Two qubits, and one mode with transverse coupling

With Pauli matrices X, Y, Z and an untruncated oscillator a, in units of a's quantum,
H = 0.25Z₁ + 0.5Z₂ + a†a + 0.6(X₁ − X₂)(a + a†).
Bound the ground energy E from below, by sums of squares and by constraints on the ground state's moments.

Bounds are rounded outwards (lower ones down, upper ones up). Gaps and percentages come from the printed numbers, unless stated otherwise.

H is real and commutes with Z₁Z₂(−1)^(a†a). A Ritz state with up to 16 quanta gives E ≤ −1.5869351, which is S ≈ 0.837 below the uncoupled level at −0.750. Dropping the square A†A with A = 0.6(X₁ − X₂) + a leaves −0.72 + 0.25Z₁ + 0.5Z₂ + 0.72X₁X₂, so E ≥ −1.7597, a gap of 0.21 S.

Any other squares A†A may be dropped too, if what remains acts on the qubits alone. Letting A combine a, a† and qubit operators of the same symmetry gives −1.6228, closing 79% of that gap. Further terms in A, the best pair first, with the runners-up in brackets:
X₁X₂a and X₁X₂a†: −1.5891, 99% closed (in their place, the pair with Z₁a would reach about −1.6071 and that with Z₁Z₂a −1.6089).
Y₁Y₂a and Y₁Y₂a†: −1.5883, 99% closed (in their place, the pair with Z₁Z₂a would reach about −1.5883 and that with Z₂a −1.5889).
iX₁Y₂a and iX₁Y₂a†: −1.58763, 99.6% closed (in their place, the pair with Z₂a would reach about −1.58770 and that with iY₁X₂a −1.58802).

Pruned and rounded, such a certificate is H = R + Σ Qᵢⱼvᵢ†vⱼ, with Q positive semidefinite and given by its lower triangle:
v = (X₁, X₂, iY₂, X₁Z₂, iY₁Z₂, Z₁X₂, a, a†, X₁X₂a, X₁X₂a†),
Q = [0.434; −0.367, 0.316; 0.048, −0.059, 0.094; 0.182, −0.184, 0.162, 0.309; −0.017, 0.021, −0.033, −0.059, 0.013; −0.084, 0.075, −0.028, −0.066, 0.01, 0.021; 0.396, −0.315, −0.062, −0.007, 0.023, −0.054, 0.495; −0.24, 0.211, −0.062, −0.159, 0.023, 0.054, −0.177, 0.149; −0.248, 0.222, −0.083, −0.194, 0.03, 0.06, −0.16, 0.16, 0.178; −0.248, 0.222, −0.083, −0.194, 0.03, 0.06, −0.16, 0.16, 0.177, 0.178].
Expanding reproduces H's terms with oscillators, for example:
X₁a: 0.396 − 0.24 + 0.222 + 0.222 = 0.6
X₂a: −0.248 − 0.248 − 0.315 + 0.211 = −0.6
a†a: 0.495 + 0.149 + 0.178 + 0.178 = 1
iY₁a: 0.06 − 0.06 = 0
iY₂a: 0.062 − 0.062 − 0.194 + 0.194 = 0
X₁Z₂a: 0.083 + 0.083 − 0.007 − 0.159 = 0
iY₁Z₂a: −0.023 + 0.023 = 0
Z₁X₂a: −0.054 + 0.054 = 0
iZ₁Y₂a: −0.03 + 0.03 = 0
a²: −0.177 + 0.177 = 0
What remains is R = −1.514 − 0.018(Z₁ − Z₂) + 0.09(X₁X₂ + Y₁Y₂ − Z₁Z₂), whose lowest eigenvalue gives E ≥ −1.608. This short version closes 88% of the first gap.

Allowing every A that is linear in the oscillator is the same as minimizing ⟨H⟩ over moments of degree 2 with all ⟨A†A⟩ ≥ 0, and gives −1.58712. An eigenstate also has ⟨[H, O]⟩ = 0, which that optimum violates. Of the most violated cases, these four gain most, with shares from unrounded bounds:
[H, Z₁X₂a] = 0.6Z₁ − 0.6iY₁X₂ − Z₁X₂a + iZ₁Y₂a − 1.2i(Y₁X₂a² + Y₁X₂a†a) has the mean −0.0075. Imposed alone, it closes 7.4% of what is left.
[H, X₁X₂a²] = 1.2(X₁a − X₂a) − 2X₁X₂a² + iX₁Y₂a² + 0.5iY₁X₂a² has the mean 0.013. Imposed alone, it closes 5.0% of what is left.
[H, X₁Z₂a] = −0.6Z₂ + 0.6iX₁Y₂ − X₁Z₂a + 0.5iY₁Z₂a + 1.2i(X₁Y₂a² + X₁Y₂a†a) has the mean 0.0072. Imposed alone, it closes 3.5% of what is left.
[H, iY₁a] = −0.6Z₁ + 0.6iY₁X₂ + 0.5X₁a − iY₁a − 1.2(Z₁a² + Z₁a†a) has the mean −0.0075. Imposed alone, it closes 1.4% of what is left.
A ground state has ⟨O†[H, O]⟩ ≥ 0 as well, since O cannot lower its energy. One case limits the fourth moment:
O = a²: ⟨1.2(X₁a†²a − X₂a†²a) + 2a†²a²⟩ ≤ 0.

In the table O runs over the products whose commutator fits the degree, and ⟨Oᵢ†[H, Oⱼ]⟩ is a positive matrix.
constraints | moments | lower bound | gap/S | time
degree 2: squares | 27 | −1.58712 | 2.2e-4 | 20 ms
and [H, O] | 27 | −1.586987 | 6.2e-5 | 20 ms
and O†[H, O] | 27 | −1.586977 | 5.0e-5 | 40 ms
degree 4: squares alone | 65 | −1.58712 | 2.2e-4 | 40 ms
and O†[H, O] for O = a² | 65 | −1.587019 | 1.0e-4 | 40 ms
and [H, O] | 65 | −1.5869388 | 4.4e-6 | 40 ms
and O†[H, O] | 65 | −1.5869369* | 2.2e-6 | 0.1 s
*Proved, but the solver was too inaccurate to tell whether these constraints give more.
Squares of degree 4 alone gain nothing, as their quartic terms cannot cancel. The solver's residuals are bounded with the ground state's ‖aᵏψ‖ ≤ 1.2ᵏ, which follows from taking those powers for O. Maximizing ⟨H⟩ under the last row's constraints gives E ≤ −1.5869314 with no trial state.

With ⟨H⟩ held below the Ritz bound, the sixth row encloses these moments of the equal mixture of ground states:
moment | first row's optimum (uncertified) | proved
⟨Z₁⟩ | −0.297 | [−0.2969, −0.2965]
⟨Z₂⟩ | −0.434 | [−0.4343, −0.4341]
⟨X₁a⟩ | −1.057 | [−1.0545, −1.0542]
⟨X₂a⟩ | 1.008 | [1.0058, 1.0061]
⟨a²⟩ | 1.239 | [1.2360, 1.2363]
⟨a†a⟩ | 1.182 | [1.1765, 1.1769]